A donor in a parabolic well and a perpendicular magnetic field

The confinement has ω_z = 2, and B = 1 lies along z. In effective atomic units and without spin, H = ½(p + A)² + 2z² − 1/r, with A = (−½y, ½x, 0). Enclose E, the lowest level with L_z = m = 0 and even parity under z → −z, in the 3D continuum.

Bounds, including intermediate ones, are rounded outwards (lower ones down, upper ones up). Gaps and percentages come from the printed numbers.

In this sector H = H₀ − 1/r with H₀ = ½p² + 0.125ρ² + 2z², where ρ² = x² + y². Its transverse frequency is 0.5. Its spectrum in the sector starts at E₀ = 0.5 + 0.5·2 = 1.5.

Dropping the harmonic terms leaves the Coulomb level n = 1, so E ≥ −1/2. By the diamagnetic inequality, 0.305(p + A)² − 1/r ≥ −0.5/0.61. The rest of H is at least 0.819, so E ≥ −0.001. Giving 0.315p² to the attraction puts its level n = 1 at −0.5/0.63. Then H₀ − 0.315p² starts at 1.5·√0.37 ≥ 0.912. Together, E ≥ 0.118. From above, the trial function e^(−λr) with nℓ = 1s has ⟨H⟩ = 0.5λ² − λ + 2.25/λ², and λ = 1.8 gives E ≤ 0.515.

To prove E ≥ ε, show that H − ε has no negative eigenvalue. For a share t of the kinetic energy, write H − ε = [t(p² + λ²)/2 − 1/r] + W. The bracket is diagonal in the Sturmians, which are Coulomb functions with the common exponent λ and ⟨1/r⟩ = 1. Its entries are tλn − 1, with n = radial nodes + ℓ + 1, so only the first few are negative. If W ≥ 0, then W ≥ WP(PWP)⁻¹PW for any projector P (Aronszajn), and with P on a few Sturmians that leaves a finite matrix. For one function φ, with w = ⟨s, Wφ⟩ on each Sturmian s, the determinant changes sign, so that one negative eigenvalue is lifted, if ⟨φ, Wφ⟩ + Σw²/(tλn − 1) < 0. Sturmians left out of a table have w = 0.

Take t = 0.385, λ = 2.2 and ε = 0.242. Then H₀ − 0.1925p² starts at 1.5·√0.615 ≥ 1.1763. That is at least ε + tλ²/2 = 1.1737, so W ≥ 0. For the single Sturmian φ with nℓ = 1s,
  Wφ = [1.353/r − 2.662 + 0.125ρ² + 2z²]φ.
The table has each operator's element between s and φ at λ = 1. By scaling, w is their sum with the weights −2.662/2.2 = −1.21, 0.125/2.2³ ≈ 0.011739 and 2/2.2³ ≈ 0.18783, plus 1.353 for s = φ.
s (nℓ) | overlap | ρ² | z² | w | tλn − 1 | w²/(tλn − 1)
1s | 1 | 2 | 1 | 0.3543 | −0.153 | −0.8204
2s | −√2/2 | −3√2 | −3√2/2 | 0.4073 | 0.694 | 0.2390
3s | 0 | 2√3 | √3 | 0.3660 | 1.541 | 0.08693
3d | 0 | −√6 | √6 | 0.4313 | 1.541 | 0.1207
4s | 0 | −1 | −1/2 | −0.1057 | 2.388 | 0.004679
4d | 0 | 1 | −1 | −0.1761 | 2.388 | 0.01299
The last column and ⟨φ, Wφ⟩ = 0.3543 add up to −0.0018 < 0. That lifts the bracket's only negative entry, so E ≥ 0.242.

A mixture φ = Σ c·s does better, at t = 0.31, λ = 2.5 and ε = 0.26. Then H₀ − 0.155p² starts at 1.5·√0.69 ≥ 1.2459. That covers ε + tλ²/2 = 1.22875. With ⟨X⟩ for ⟨s, Xφ⟩ at λ = 2.5,
  w = ⟨s, Wφ⟩ = 1.725·n·c − 3.385⟨1⟩ + 0.125⟨ρ²⟩ + 2⟨z²⟩.
s (nℓ) | c | ⟨1⟩ | ⟨ρ²⟩ | ⟨z²⟩ | w | tλn − 1 | w²/(tλn − 1)
1s | 20 | 9.131 | 3.581 | 1.555 | 7.149 | −0.225 | −227.1
2s | −4 | −8.367 | −8.315 | −3.326 | 6.831 | 0.55 | 84.84
3s | −1 | 0.7596 | 7.412 | 2.348 | −2.124 | 1.325 | 3.405
3d | −1 | −1.200 | −5.727 | 3.039 | 4.249 | 1.325 | 13.63
4s | 0 | 0.6928 | −1.886 | 0.2329 | −2.115 | 2.1 | 2.130
4d | 0 | 0.4899 | 3.357 | −0.06502 | −1.369 | 2.1 | 0.89
5s | 0 | 0 | −0.8229 | −0.9373 | −1.977 | 2.875 | 1.359
5d | 0 | 0 | −0.2710 | −1.489 | −3.012 | 2.875 | 3.156
5g | 0 | 0 | 1.124 | −1.124 | −2.108 | 2.875 | 1.546
6s | 0 | 0 | 0.3885 | 0.2903 | 0.6292 | 3.65 | 0.11
6d | 0 | 0 | −0.1676 | 0.5268 | 1.033 | 3.65 | 0.29
6g | 0 | 0 | −0.3555 | 0.3555 | 0.6666 | 3.65 | 0.12
Here Σ cw = 113.5 and the last column sums to −115.6. Their total is negative, so E ≥ 0.26.

Now P takes all Sturmians with n ≤ N. The upper bound is Rayleigh–Ritz's in the same shells, with its own λ, and both are checked in interval arithmetic.
N | functions | λ | t | lower | upper | gap/binding | seconds, given λ
1 | 1 | 2.2 | 0.385 | 0.242 | 0.52 | 0.23 | 0.009
2 | 2 | 3 | 0.235 | 0.248 | 0.42 | 0.14 | 0.009
3 | 4 | 2.4 | 0.331 | 0.2717 | 0.302 | 0.025 | 0.01
5 | 9 | 3 | 0.2308 | 0.2767 | 0.2811 | 0.0036 | 0.01
7 | 16 | 3 | 0.2305 | 0.27808 | 0.27843 | 2.9e-4 | 0.02
10 | 30 | 3 | 0.2305 | 0.278203 | 0.278232 | 2.4e-5 | 0.02
14 | 56 | 5 | 0.09208 | 0.27821924 | 0.27822002 | 6.4e-7 | 0.03
The binding energy obeys 1.22177998 ≤ E₀ − E ≤ 1.22178076, and relative gaps use its lower end. The earlier lower bounds fall short of the best upper one by 64% (free atom), 23% (diamagnetic inequality), 13% (shared kinetic energy), 3.0% (one-function projection) and 1.5% (mixture).

Perturbation theory from −1/2 adds 2.25 at first order, and −1161/64 (ℓ = 0) and −375/32 (ℓ = 2) at second order. Its total, −28.1, is below the best lower bound by 2320% of the binding energy.

Keeping only the lowest angular momenta, at N = 10 and the same λ, with t searched afresh:
max ℓ | its weight in ψ at N = 14 (uncertified) | lower | upper
0 | 0.9607 | 0.265 | 0.41
2 | 0.0371 | 0.2776 | 0.290
4 | 0.0020 | 0.27815 | 0.2793
6 | 1.3e-4 | 0.278195 | 0.27833

The best Ritz function's moments (uncertified), with the first trial's in brackets, are ⟨1/r⟩ ≈ 1.52 (1.80), ⟨ρ²⟩ ≈ 0.868 (0.617) and ⟨z²⟩ ≈ 0.205 (0.309).

Other levels, bounded the same way:
sector | level | lower | upper | level − E ≥ | ≤
m = 0, odd in z | 1 | 2.6769 | 2.6770 | 2.3986 | 2.3988
m = −1, even in z | 1 | 0.8622 | 0.8623 | 0.5839 | 0.5841
m = −1, odd in z | 1 | 2.9409 | 2.9410 | 2.6626 | 2.6628

The sector's lowest level of H + gρ² is concave in g, and its slope is the mean ⟨ρ²⟩. So the chords between lower bounds at ±g and E ≤ 0.27822002 enclose that mean.
g | lower at g | lower at −g | mean ≥ | ≤
0.04 | 0.31186817 | 0.24216936 | 0.841 | 0.902
0.004 | 0.28168151 | 0.27473268 | 0.8653 | 0.8719
0.0004 | 0.27856644 | 0.27787122 | 0.8660 | 0.8720
The magnetic moment is −dE/dB = −0.25⟨ρ²⟩, so it lies between −0.2180 and −0.2165.